Slowest relaxation of a stirred mixture of 3 species

N particles react by
2A ⇌ A + C, k = 2 forward, 4 back
2A ⇌ 2B, k = 9 forward, 4 back
2A ⇌ B + C, k = 6 forward, 8 back
A + B ⇌ 2C, k = 1 forward, 6 back
B + C ⇌ 2C, k = 1 forward, 3 back
at rates k·nn′/N, or k·n(n − 1)/N for like reactants. Bound the master equation's least nonzero decay rate Δ, over all compositions, as N → ∞.

All bounds are rounded outwards (lower ones down, upper ones up). The percentage width comes from the printed bounds.

Write dp/dt = −Hp/N. Detailed balance holds at A:B:C = 2:3:1, so H is similar to a sum of positive terms hᵢⱼ, one for each pair of particles. Two particles: H = [[34,0,−4,−8,−8,0], [0,1,0,0,0,−12], [−4,0,4,0,0,0], [−18,0,0,8,0,0], [−12,0,0,0,9,−6], [0,−1,0,0,−1,18]] on AA,AB,AC,BB,BC,CC. So a pair term has norm at most 41.665.

Upper bounds. The fractions obey a′ = −32a² − ab + 4ac + 8b² + 16bc + 6c², b′ = 24a² − ab − 8b² − 9bc + 9c², c′ = 8a² + 2ab − 4ac − 7bc − 15c². Near an equilibrium, linear observables are eigenfunctions up to an error of order 1/√N, so each nonzero eigenvalue x of the linearized dynamics is at least Δ. Its matrix is minus the Jacobian. For example, by composition A:B:C,
2:3:1 has [[127,−62,−68], [−93,59,9], [−34,3,59]]/6, x(6x² − 245x + 1727) = 0, so Δ ≤ 9.0586.

Lower bounds. H² sums products of pair terms that coincide (≥ 0), share one particle (T) or are disjoint (R ≥ 0). If T + tR ≥ κH for n particles and some fixed t, averaging over the n-subsets of N particles gives T + tR(n − 3)/(N − 3) ≥ κH(N − 2)/(n − 2). For large N the left side is at most H², so Δ ≥ κ/(n − 2). For n = 3, κ is the least generalized eigenvalue away from the zero mode. On the class of connected states on which H acts:
AAA,AAB,AAC,ABB,ABC,ACC,BBB,BBC,BCC,CCC: H = [[102,0,−8,−8,−8,0,0,0,0,0], [0,36,0,0,−4,−12,−24,−16,0,0], [−12,0,42,0,0,−8,0,−8,−16,0], [−54,0,0,10,0,0,0,0,−12,0], [−36,−4,0,0,14,−6,0,0,0,−36], [0,−2,−4,0,−1,26,0,0,0,0], [0,−18,0,0,0,0,24,0,0,0], [0,−12,−18,0,0,0,0,26,−6,0], [0,0,−12,−2,0,0,0,−2,36,−18], [0,0,0,0,−1,0,0,0,−2,54]], T = [[6984,32,−848,−560,−584,64,0,64,224,288], [144,522,336,0,−48,−492,−432,−304,48,144], [−1272,112,752,96,72,−240,0,−176,−512,144], [−3780,0,432,322,288,0,0,0,−324,216], [−2628,−48,216,192,314,−30,0,0,48,−1764], [48,−82,−120,0,−5,332,48,32,0,36], [0,−324,0,0,0,216,384,0,0,0], [216,−228,−396,0,0,144,0,450,−210,108], [252,12,−384,−54,12,0,0,−70,852,−1134], [36,4,12,4,−49,6,0,4,−126,1962]], κ = −3.900
That proves nothing.

Lower bounds on Δ as n grows. Knabe's version uses only the n-particle gap ε and the pair term's norm, and the other columns are κ/(n − 2):
n | largest matrix | gap ε of H ≥ | Knabe (ε − 41.665)/(n − 2) | t = 0 | t = 1 | t = 100 | seconds
3 | 10 | 4.586 | none | fails (≈ −3.9) | fails (≈ −3.9) | fails (≈ −3.9) | 0.01
4 | 15 | 10.01 | none | fails (≈ −0.35) | 1.52 | 8.94 | 0.02
5 | 21 | 17.3 | none | 1.23 | 3.59 | 9.018 | 0.03
7 | 36 | 37.59 | none | 2.25 | 6.23 | 9.039 | 0.03
10 | 66 | 79.1 | 4.67 | 2.80 | 8.42 | 9.047 | 0.03
15 | 136 | 124.4 | 6.36 | 3.16 | 8.65 | 9.0521 | 0.1
25 | 351 | 215 | 7.53 | 3.44 | 8.82 | 9.0549 | 0.7

So 9.0549 ≤ Δ ≤ 9.0586, a width of 0.041% of the upper bound. A worst state (uncertified) at n = 25, t = 100 has mean composition 32:49:19%, against 33:50:17% for the best equilibrium above.